The monomer–dimer gas on the trillium lattice with two types of bond

The infinite trillium lattice has sites A, B, C and D in each cell (r₁,r₂,r₃). With a bare letter meaning cell 0, the bonds of type 1 are the translates of A–B, A–B(0,1,0), A–C, A–C(0,0,−1), A–D(0,1,−1), A–D(1,1,−1), B–C(−1,0,0), B–D and C–D(1,0,0); those of type 2 are the translates of B–C, B–D(0,0,−1) and C–D(1,1,0). Dimers cover bonds, no two sharing a site, with activity 2z on type 1 and z on type 2, where z = 1. Bound the pressure p = lim (ln Z)/N per site.

Bounds are rounded outwards (lower ones down, upper ones up). Gaps and percentages come from the printed numbers.

By Heilmann–Lieb the matching polynomial's roots are real, with squares x ≤ 4×10 = 40, as a path continues along bonds of total weight at most 10. So p is the mean of g(x) = ½ ln(1 + x), whose derivatives alternate in sign. By Godsil, ⟨xᵏ⟩ counts closed walks of length 2k on the tree of self-avoiding paths, each outward step weighted by its activity over z.

From A, the paths of 1, 2, … steps weigh 12, 96, 816, 6888, 57192, and the closed walks of 2, 4, … steps 12, 12² + 6×2×8 = 240, 12³ + 2×12×96 + 6×2×8² + 816 = 5616, then 142560 and 3807696.
From B, C or D, the paths of 1, 2, … steps weigh 10, 90, 746, 6274, 52314, and the closed walks of 2, 4, … steps 10, 10² + 2×2×10 + 2×2×8 + 2×9 = 190, 10³ + 2×10×90 + 2×2×10² + 2×2×8² + 2×9² + 746 = 4364, then 109958 and 2927732.
With four rings of 3 bonds per cell, of total weight 20, the mean first departs from that on the tree of all non-reversing paths at k = 3: 4707 − 6×20/4 = 4677.

For k = 0, 1, …, the moments mₖ = ⟨xᵏ⟩ begin 1, 21/2, 405/2, 4677, 236217/2, 3147723, 86983077, 2467036950. The means of (40 − x)xᵏ begin 59/2, 435/2, 3423, 137943/2, 1576617, 38925843.

A Gauss, Radau or Lobatto rule replaces the spectrum by a few weighted nodes with the same moments up to order K, fixing none, one or both ends of x's range as nodes. The others are the roots of a polynomial that is orthogonal under the weight which vanishes at those ends. The rule integrates a Hermite interpolant of g, whose remainder has one sign, so rules with a node at 0 give lower bounds and the others upper bounds.
K = 1: Lobatto gives (59/80) g(0) + (21/80) g(40), so p ≥ 0.487.
   Gauss gives g(21/2), so p ≤ 1.222.
K = 2: Radau gives (41/90) g(0) + (49/90) g(135/7), so p ≥ 0.819.
   Radau gives 0.9042 g(435/59) + (369/3850) g(40) ≈ 0.961 + 0.178, so p ≤ 1.139.
K = 3: Lobatto gives 0.3920 g(0) + 0.5696 g(2282/145) + 0.03838 g(40) ≈ 0 + 0.8025 + 0.0713, so p ≥ 0.873.
   Gauss, from the roots of 123x² − 3401x + 10803, gives 0.6636 g(3.661) + 0.33642 g(23.989) ≈ 0.5107 + 0.5414, so p ≤ 1.053.
K = 4: Radau, from the roots of 3601x² − 130243x + 907841, gives 0.2968 g(0) + 0.4796 g(9.428) + 0.2236 g(26.74) ≈ 0 + 0.562 + 0.371, so p ≥ 0.933.
   Radau, from the roots of 71563x² − 1720209x + 4379163, gives 0.5999 g(2.894) + 0.3839 g(21.14) + 0.01615 g(40) ≈ 0.408 + 0.595 + 0.030, so p ≤ 1.033.
K = 5: Lobatto, from the roots of x² − 32.52517x + 194.7685, gives 0.2688 g(0) + 0.455194 g(7.91374) + 0.2691 g(24.61) + 0.006872 g(40) ≈ 0 + 0.49789 + 0.43634 + 0.01276, so p ≥ 0.946.
   Gauss, from the roots of 538984x³ − 24005701x² + 260624887x − 396235029, gives 0.48188 g(1.810) + 0.36076 g(14.28) + 0.15736 g(28.45) ≈ 0.249 + 0.492 + 0.266, so p ≤ 1.007.

Gaps are relative to the last row's midpoint, p ≈ 0.981, and K = 9 is skipped.
K | p ≥ | p ≤ | gap/p
6 | 0.964 | 1.001 | 3.8%
7 | 0.968 | 0.992 | 2.4%
8 | 0.974 | 0.989 | 1.5%
10 | 0.9785 | 0.9845 | 0.61%
11 | 0.9792 | 0.9831 | 0.40%
These rules and 11 exact moments took 3 s. The Mayer series begins 21/4 − 405/8 + 1559/2 − 236217/16 ≈ −14029, with growing terms. Over a range of z, K = 8 gives:
z | p ≥ | p ≤
1/4 | 0.52535 | 0.52601
1/2 | 0.7353 | 0.7393
1 | 0.974 | 0.989
2 | 1.234 | 1.271
4 | 1.505 | 1.577
10 | 1.874 | 2.008

The covered share of the sites is ρ = ⟨zx/(1 + zx)⟩. Its derivatives in x alternate too, and the rules without the top node are Padé approximants. These are the first few.
ρ ≤ 21z/(2 + 21z) ≤ 0.9131
ρ ≥ 147z/(14 + 270z) ≥ 0.5176
ρ ≤ (2583z + 21606z²)/(246 + 6802z + 21606z²) ≤ 0.8442
ρ ≥ (75621z + 1276698z²)/(7202 + 260486z + 1815682z²) ≥ 0.6491
K = 11 gives 0.736 ≤ ρ ≤ 0.753. The Bethe approximation, which ignores rings, gives p ≈ 0.9847, and that lies 0.16% of p above the upper bound.